Consistent marginals for the Ising chain with a Dzyaloshinskii–Moriya term

Each site n ∈ ℤ has a spin ½, with Pauli matrices Xₙ, Yₙ, Zₙ, and

H = Σₙ [−XₙXₙ₊₁ + 0.75 ZₙXₙ₊₁ − 0.75 XₙZₙ₊₁ − 2 Zₙ].

Bound the ground-state energy per site, e, by requiring a cluster's density matrix to look translation invariant.

Gaps and percentages come from the printed, rounded numbers.

On sites 1, 2, sharing each term equally among its copies gives

K = −X₁X₂ + (3/4) Z₁X₂ − (3/4) X₁Z₂ − Z₁ − Z₂,

whose translates add up to H. The lowest of the 4 levels of K is −√29/2 ≈ −2.6926. So e ≥ −2.693 (bounds are verified and rounded outwards). Averaged over translations, the true state has the same reduced density matrix (marginal) on sites 1 and on 2, and minimizing ⟨K⟩ under that condition raises the bound to −2.237. To see what matters, each row below requires one more operator to have the same mean on all its copies in the cluster. Each was picked for its gain and simplicity, from up to 13 tried at that step.

operator | copies' means in the previous optimal density matrix | e ≥ | part of the full gain so far
Xₙ | 0.30, −0.30 | −2.237 | 100%

The multipliers of these conditions add terms that cancel between translates. Rounded, they give the certificate

K′ = −X₁X₂ + 0.75 Z₁X₂ − 0.75 X₁Z₂ − Z₁ − Z₂ + 1.25 X₁ − 1.25 X₂.

On ↑↑, ↑↓, ↓↑, ↓↓ the matrix is [[−2, −0.5, 0.5, −1], [−0.5, 0, −1, 2], [0.5, −1, 0, −2], [−1, 2, −2, 2]]. The lowest of the 4 levels of K′ is −2.2372. The lowest is a root of 2λ³ − 2λ² − 27λ − 28. So e ≥ −2.238. The last row's −2.237 uses the multipliers before rounding, in a separate certificate.

On sites 1, 2, 3, equal shares give −2.463, and equal marginals on 1, 2 and on 2, 3 give −2.155.

operator | copies' means in the previous optimal density matrix | e ≥ | part of the full gain so far
Xₙ | 0.47, 0.00, −0.47 | −2.187 | 90%
Zₙ | 0.927, 0.870, 0.927 | −2.155 | 100%

Rounded, the multipliers of these conditions give

K″ = −0.5 X₁X₂ − 0.5 X₂X₃ + 0.375 Z₁X₂ + 0.375 Z₂X₃ − 0.375 X₁Z₂ − 0.375 X₂Z₃ − 0.25 Z₁ − 1.5 Z₂ − 0.25 Z₃ + 0.5 X₁ − 0.5 X₃.

The lowest of the 8 levels of K″ is −2.1555. The lowest is a root of 64λ⁴ + 192λ³ − 120λ² − 732λ − 479. So e ≥ −2.156. The last row's −2.155 uses the multipliers before rounding, in a separate certificate.

Matrix-product states of bond dimension χ give e ≤ −2.12705 (χ = 2) and −2.12712 (χ = 4 to 32). The best product state found has −2.00000, so the correlation energy is about 0.12712. The table's three lower bounds impose no condition, equal means for the terms of H, and equal marginals. The gap from the third to −2.12712 is given relative to the correlation energy.

cluster | states | no condition | terms of H | marginals | gap | time
1, 2 | 4 | −2.693 | −2.693 | −2.237 | 86% | 0.3 s
1, 2, 3 | 8 | −2.463 | −2.323 | −2.155 | 22% | 0.01 s
1…4 | 16 | −2.368 | −2.208 | −2.1358 | 6.8% | 0.01 s
1…5 | 32 | −2.311 | −2.156 | −2.1302 | 2.4% | 0.02 s
1…6 | 64 | −2.273 | −2.145 | −2.1283 | 0.93% | 0.1 s
1…7 | 128 | −2.247 | −2.139 | −2.12757 | 0.35% | 3 s

Hence −2.12757 ≤ e ≤ −2.12712. The lower bound comes from the marginals on sites 1…7, by a separate certificate that is not printed. On sites 1…7, operators outside H close 96% of the gap left at −2.139.

uncertified mean (a selection) | optimum on 2 spins | on 7 | trial state
XₙXₙ₊₁ | 0.447 | 0.262 | 0.259
ZₙXₙ₊₁ | 0.000 | −0.00004 | −0.0001
XₙZₙ₊₁ | 0.000 | 0.00004 | 0.0001
Zₙ | 0.894 | 0.933 | 0.934

The optimum has entropy under 0.01 bits on sites 1, 2 but 0.30 on 1, a drop that no translation-invariant state can have. On 1…7 the drop is 0.21 bits.

With coefficient g on O = Zₙ, equal marginals within sites 1…6 and freshly optimized trial states with χ ≤ 16 give:

g | e ≥ | e ≤ | product state | gap | ⟨O⟩ at the optimum | in the trial state
−0.5 | −1.238 | −1.215 | −1.063 | 15% | 0.147 | 0.160
−1 | −1.361 | −1.344 | −1.250 | 18% | 0.364 | 0.374
−2 | −2.1283 | −2.12712 | −2.00000 | 0.93% | 0.931 | 0.934
−3 | −3.08410 | −3.08393 | −3.00000 | 0.20% | 0.971 | 0.972
−4 | −4.062789 | −4.062749 | −4.000000 | 0.064% | 0.984 | 0.984